Counting the bound states of the Morse potential

In the continuum in three dimensions, H = −∇² + V(r) (ħ = 1, mass ½), with V(r) = 20(5e^(−2r) − 2e^(−r)). For E = 0 and −1, limit the number N(ℓ) of levels below E with angular momentum ℓ, and the total Σ(2ℓ + 1)N(ℓ).

Limits and their constants are rounded outwards to the digits shown (lower ones down, upper ones up), before being turned into whole counts. The tables' limits and the percentages come from the printed numbers.

In t = ln r, N(ℓ) counts the levels of −d²/dt² − q below −λ², where λ = ℓ + ½ and q = r²(E − V). At E = 0, q = 20r²(2 − 5e^(−r))e^(−r), which peaks at r ≈ 2.6 and vanishes at 0.916. As q ≤ 16.36 ≤ 4.5², only ℓ ≤ 3 can count (Hardy). Each nodal interval needs its own share of ∫q₊^p dt, where q₊ = max(q, 0) (Bargmann for p = 1, otherwise Glaser–Martin–Grosse–Thirring):
∫q₊ dt ≈ 19.3303, times 1/2, gives N ≤ 9.666/λ
∫q₊² dt ≈ 232.36, times 3/16, gives N ≤ 43.57/λ³
∫q₊⁴ dt ≈ 44732, times 945/8192, gives N ≤ 5161/λ⁷
Solvable wells in t, with y ∝ r^b, give both limits. Pöschl and Teller's c + Ay/(1 + y)² has ⌈(√(A + b²/4) − 2√(λ² − c))/b − ½⌉ levels. A negative count means none. Interval arithmetic proves:
(a) Aimed at ℓ = 0, y = (r/2.6)^(5/2) allows q ≥ −5.65 + 88y/(1 + y)², so N ≥ ⌈3.285 − 4√(λ² + 5.65)/5⌉.
(b) Aimed at ℓ = 2, y = (r/2.6)³ allows q ≤ 68y/(1 + y)², so N ≤ ⌈2.294 − 2λ/3⌉.
(c) Aimed at ℓ = 0, y = (r/2.6)⁴ allows q ≤ 0.02 + 108y/(1 + y)², so N ≤ ⌈2.146 − √(λ² − 0.02)/2⌉.
The table has the three integral limits that depend on λ, which are to be rounded down, and the lettered ones, which are to be rounded up. Then come the range that all the limits prove, and the true N from a validated node count.
ℓ | p=1 | p=2 | p=4 | (a) | (b) | (c) | proved | N
0 | 19.4 | 349 | 661000 | 1.34 | 1.97 | 1.91 | 2 | 2
1 | 6.45 | 12.91 | 303 | 1.03 | 1.30 | 1.40 | 2 | 2
2 | 3.87 | 2.79 | 8.46 | 0.52 | 0.63 | 0.90 | 1 | 1
3 | 2.77 | 1.02 | 0.81 | −0.10 | −0.03 | 0.40 | 0 | 0
The total is exactly 2 + 6 + 5 = 13. For ℓ ≤ 3, Bargmann alone allows 66, and all the integrals 47. Numerically, as λ rises from ½, N drops at λ ≈ 1.71 and 3.37. These have Σλ ≈ 5.08 and Σλ³ ≈ 43.27, which are 53% and 99% of their Lieb–Thirring limits, 9.666 and 43.57.

At E = −1, q = r²(−1 + 40e^(−r) − 100e^(−2r)), which peaks at r ≈ 2.2 and vanishes at 0.986 and 3.62. As q ≤ 10.67 ≤ 3.5², only ℓ ≤ 2 can count. The integrals are about 8.4276, 69.528 and 5868.9, so N ≤ 4.214/λ, 13.04/λ³ and 677.1/λ⁷.
Morse's c + A(2y − y²) has ⌈(√A − √(λ² − c))/|b| − ½⌉ levels.
(a) Aimed at ℓ = 0, y = r/2.2 allows q ≥ −25.8 + 36(2y − y²), so N ≥ ⌈5.500 − √(λ² + 25.8)⌉.
(b) Aimed at ℓ = 2, y = (r/2.2)⁴ allows q ≤ 0.85 + 40y/(1 + y)², so N ≤ ⌈1.159 − √(λ² − 0.85)/2⌉ for λ² > 0.85.
(c) Aimed at ℓ = 0, y = (r/2.1)⁶ allows q ≤ 88y/(1 + y)², so N ≤ ⌈1.142 − λ/3⌉.
ℓ | p=1 | p=2 | p=4 | (a) | (b) | (c) | proved | N
0 | 8.43 | 105 | 86700 | 0.39 | none | 0.98 | 1 | 1
1 | 2.81 | 3.87 | 39.7 | 0.20 | 0.57 | 0.65 | 1 | 1
2 | 1.69 | 0.84 | 1.11 | −0.17 | −0.002 | 0.31 | 0 | 0
The total is exactly 1 + 3 = 4.